Two coupled potential curves

(a) A particle on the line with two internal states has H = −d²/dx² + [[V₁, C], [C, V₂]] (ħ²/2m = 1), with V₁ = x² + x, V₂ = 9x² − 4x and C = 2x. Enclose its lowest energy E₀.
(b) As in (a), with V₁ = x² + 2x.
(c) As in (a), with V₁ = x² + 4x.

Bounds are rounded outwards (lower ones down, upper ones up). Gaps and percentages come from the rounded numbers as printed.

(a) Each channel obeys −d²/dx² ≥ W′ − W² with a W of its own. So with Uᵢ = Vᵢ + Wᵢ′ − Wᵢ², H ≥ E if U₁ > E and (U₁ − E)(U₂ − E) ≥ C² everywhere.

Take W₁ = W₂ = x/2, and E = −1/3. Then
  U₁ − E = 3x²/4 + x + 5/6 = (3/4)(x + 2/3)² + 1/2
  U₂ − E = 35x²/4 − 4x + 5/6
  (U₁ − E)(U₂ − E) − C² = 105x⁴/16 + 23x³/4 − x²/12 − 5x/2 + 25/36 = (x − 1/3)²[(105/16)(x + 27/35)² + 221/120] + (4/21)(x + 13/24)²
so E₀ ≥ −1/3 > −0.34.

Take W₁ = 2x/3 + 1/3 and W₂ = 4x/3 − 1/3, and E = 1/10. Then
  U₁ − E = 5x²/9 + 5x/9 + 41/90 = (5/9)(x + 1/2)² + 19/60
  U₂ − E = 65x²/9 − 28x/9 + 101/90
  (U₁ − E)(U₂ − E) − C² = 325x⁴/81 + 185x³/81 − 49x²/27 − 643x/810 + 4141/8100 = (325/81)(x² + 37x/130 − 3/10)² + (121/6156)(x − 152/55)² + 4960x²/20007
so E₀ ≥ 1/10 = 0.1.

Upper bound. Put exp(−a(x − bᵢ)²/2) in channel i, with overlap exp(−a(b₁ − b₂)²/4). For a = 1, b₁ = −1/2 and b₂ = −1/2, the channels' energies are 1/2 + 1/2 − 1/4 = 3/4 and 1/2 + 9/2 + 17/4 = 37/4, and their coupling is −1. So E₀ ≤ 5 − √((17/4)² + 1) = 5 − √305/4 < 0.64.

So 0.10 ≤ E₀ ≤ 0.64, a gap of 43% of the height above the lower adiabatic curve's minimum (1.27). Numerically (uncertified) E₀ ≈ 0.551. On the same scale the lower bounds −0.34 and 0.10 miss it by 70% and 36%, and the upper by 7.0%.

(b) Take W₁ = W₂ = 2x/3 + 1/2, and E = −3/4. Then
  U₁ − E = 5x²/9 + 4x/3 + 7/6 = (5/9)(x + 6/5)² + 11/30
  U₂ − E = 77x²/9 − 14x/3 + 7/6
  (U₁ − E)(U₂ − E) − C² = 385x⁴/81 + 238x³/27 + 11x²/27 − 35x/9 + 49/36 = (385/81)(x² + 51x/55 − 1/2)² + (7/18)(x + 2/3)² + 6101x²/8910
so E₀ ≥ −3/4 = −0.75.

Take W₁ = 9x/10 + 9/10 and W₂ = x − 1/5, and E = −9/20. Then
  U₁ − E = 19x²/100 + 19x/50 + 27/50 = (19/100)(x + 1)² + 7/20
  U₂ − E = 8x² − 18x/5 + 141/100
  (U₁ − E)(U₂ − E) − C² = 38x⁴/25 + 589x³/250 − 7801x²/10000 − 7041x/5000 + 3807/5000 = (38/25)(x² + 31x/40 − 3/5)² + (2619/20000)(x + 2/97)² + 5193/24250
so E₀ ≥ −9/20 = −0.45.

For a = 1, b₁ = −1 and b₂ = −3/4, the channels' energies are 1/2 + 1/2 − 1 = 0 and 1/2 + 9/2 + 129/16 = 209/16, and their coupling is −7e^(−1/64)/4. So E₀ ≤ 209/32 − √((209/32)² + 49e^(−1/32)/16) < −0.223.

So −0.450 ≤ E₀ ≤ −0.223, a gap of 22% of the height above the lower adiabatic curve's minimum (1.04). Numerically (uncertified) E₀ ≈ −0.2461. On the same scale the lower bounds −0.750 and −0.450 miss it by 48% and 20%, and the upper by 2.2%.

(c) Take W₁ = W₂ = 3x/4 + 3/2, and E = −29/8. Then
  U₁ − E = 7x²/16 + 7x/4 + 17/8 = (7/16)(x + 2)² + 3/8
  U₂ − E = 135x²/16 − 25x/4 + 17/8
  (U₁ − E)(U₂ − E) − C² = 945x⁴/256 + 385x³/32 + 251x²/64 − 153x/16 + 289/64 = (945/256)(x² + 44x/27 − 4/5)² + (43/1728)(x + 54/43)² + 29087/13760
so E₀ ≥ −29/8 = −3.625.

For a = 1, b₁ = −2 and b₂ = −3/2, the channels' energies are 1/2 + 1/2 − 4 = −3 and 1/2 + 9/2 + 105/4 = 125/4, and their coupling is −7e^(−1/16)/2. So E₀ ≤ 113/8 − √((137/8)² + 49e^(−1/8)/4) < −3.3127.

So −3.6250 ≤ E₀ ≤ −3.3127, a gap of 31% of the height above the lower adiabatic curve's minimum (1.01). Numerically (uncertified) E₀ ≈ −3.31994. On the same scale the lower bound misses it by 30%, and the upper by 0.72%.